A particle in a polyiamond of eight triangles

▲A ·· ▲B ▼C ··
▼D ▲E ▼F ▲G ▼H

These equilateral triangles of side 1 are joined along their common edges. Bound the lowest eigenvalue λ₁ of the continuum −∇² with hard walls. Is the uncorrected Crouzeix–Raviart level a lower bound?

Bounds are rounded outwards (lower ones down, upper ones up), and the tabulated levels μ are rounded down. Gaps and percentages come from the printed numbers.

The area is 2√3, so Faber–Krahn gives λ₁ ≥ 5.244. Along the three lattice directions, chord lengths ℓ are at most (3, 2, 2) in E and F; (3, 2, 1) in D and G; (2, 2, 1) in B. Each chord costs at least π²/ℓ², |∇ψ|² is 2/3 of the three squared derivatives' sum, and no triangle, listed or not, has a smaller Σ1/ℓ² than the first, so λ₁ ≥ (2π²/3)(1/9 + 1/4 + 1/4) ≥ 4.020.

Crouzeix–Raviart functions are linear on each triangle and match only at edge midpoints. Their lowest level μ obeys μu = 16u − 4s, where s sums u over the other edges of an edge's two triangles. By Collatz–Wielandt, the largest s/u for any positive u on the 7 inner edges bounds μ from below:

edge | u | s | s/u ≤
AD | 7 | 16 | 2.286
BC | 13 | 31 | 2.385
BF | 31 | 13 + 32 + 31 = 76 | 2.452
DE | 16 | 7 + 32 = 39 | 2.438
EF | 32 | 31 + 16 + 31 = 78 | 2.438
FG | 31 | 31 + 32 + 13 = 76 | 2.452
GH | 13 | 31 | 2.385

So μ ≥ 16 − 4×76/31 = 192/31, from BF and FG. Liu's bound 1/λ₁ ≤ 1/μ + (0.1893h)² allows for what such functions miss on triangles of side h. With h = 1 it gives λ₁ ≥ 5.068. From above, take a continuous piecewise linear ψ with these values on the lattice with h = 1/2, where dots lie on the wall:

     ·       ·   ·   ·
   ·   ·   ·   8   ·
 ·   4   ·  19   ·   ·   ·
   ·  10  20  19   8   ·
     ·   ·   ·   ·   ·

With Σψ² = 1366 and Σψψ′ = 1665 over neighbouring pairs, λ₁ ≤ 32(4098 − 1665)/(4098 + 1665) ≤ 13.51. On finer meshes, the same two methods give:

h | edges | μ | lower | upper | gap/upper | time
1/2 | 38 | 8.317 | 7.74 | 13.51 | 43% | 5 ms
1/4 | 172 | 9.28 | 9.09 | 10.99 | 17% | 9 ms
1/8 | 728 | 9.6784 | 9.626 | 10.312 | 6.7% | 20 ms
1/16 | 2992 | 9.840 | 9.826 | 10.091 | 2.6% | 80 ms (also bounding λ₂ to λ₅)

Given λ₂ ≥ 15.8 from the last mesh, Lehmann–Goerisch with 1049 quartic functions narrows this to 9.9555 ≤ λ₁ ≤ 9.9572.

At h = 1, μ ≈ 6.247. With λ₁ ≈ 9.956, and from h = 1 to 1/16, μ/λ₁ − 1 is −37%, −16%, −6.8%, −2.8% and −1.2%. So μ isn't seen to exceed λ₁ on these meshes, though only Liu's term guarantees a bound. That term accounts for 26% of the slack at h = 1/2 and 11% at 1/16.